Nucleation of superconductivity in a film in a reversing magnetic field

The linearized Ginzburg–Landau operator H = −∂²/∂x² + (−i∂/∂y − A(x))² + V(x) acts in the continuum strip, with ∂ψ/∂x = 0 at x = 0 and ∂ψ/∂x = 0 at x = 1.5. The field B = A′ is 0.5 for 0 < x < 1 and −2 for 1 < x < 1.5, and A(0) = 0. V is −0.5 for 0 < x < 1, and otherwise 0. Enclose E, the bottom of the spectrum.

Bounds are rounded outwards (lower ones down, upper ones up), and the least values of G and the parabolas' minima are rounded down. Gaps come from the printed numbers.

Here A = ½x and −2x + 2.5 in turn. For ψ = e^(iky)f(x), the potential for f is (A − k)² + V, with lowest level E(k).

From above, take f = 16 − x² on 0 < x < 1.5.
x | ∫f² | ∫f′² | ∫Af² | ∫A²f²
0 to 1 | 3683/15 | 4/3 | 721/12 | 8303/420
1 to 1.5 | 49913/480 | 19/6 | 3/2 | 38751/4480
The best k is ⟨A⟩ ≈ 0.1762, with energy 0.0129 + 0.0813 − 0.0310 − 0.3512 (the last from V), so E ≤ −0.288.

At k = 0.2, for any continuous F, expanding ∫(f′ + Ff)² ≥ 0 bounds E(k) by the least of G = F′ − F² + (A − 0.2)² + V.
x | F | G | least
0 to 0.25 | 0.16x | −0.3 − 0.2x + 0.2244x² | −0.336
0.25 to 0.5 | 0.16x | −0.3 − 0.2x + 0.2244x² | −0.345
0.5 to 0.75 | 0.16x | −0.3 − 0.2x + 0.2244x² | −0.344
0.75 to 1 | 0.16x | −0.3 − 0.2x + 0.2244x² | −0.324
1 to 1.25 | 0.48 − 0.32x | 4.7396 − 8.8928x + 3.8976x² | −0.333
1.25 to 1.5 | 0.53 − 0.36x | 4.6491 − 8.8184x + 3.8704x² | −0.327
The boundary terms have the right sign, as F(0) = 0 ≥ 0 and F(1.5) = −0.01 ≤ 0, so E(0.2) ≥ −0.345, against an uncertified estimate of −0.291.

A ranges from −0.5 to 0.5, and beyond those k the potential only rises. In between, E(k) − k² is a minimum of functions linear in k, so it's concave and lies above its chords. Fine step potentials bound E(k) at each node:
k | E(k) ≥ | parabola below E back to the last node (rounded) | its minimum
−0.5 | 0.158 | – | –
0.5 | −0.188 | k² − 0.3460k − 0.2650 | −0.295 at 0.17
The weakest stretch, −0.5 to 0.5, gives E ≥ −0.295.

Finite elements at k = 0.175 give E ≤ −0.291917. Adding nodes where the bound is weakest, with each E(k) bounded to five places:
nodes | weakest k | lower | gap/max abs(B) | seconds
2 | 0.17 | −0.2945 | 0.0013 | 0.03
4 | 0.17 | −0.291966 | 2.5e-5 | 0.05
With 4 nodes, the parabolas stay above the unrounded upper bound outside [0.1, 0.2], so any minimizing k lies there.

At k = 0.175, ⟨x⟩ ≈ 0.70, ⟨(A − k)²⟩ ≈ 0.0497 and E″ ≈ 2.0, and the regions hold 0.7110 and 0.2890 of the state (uncertified).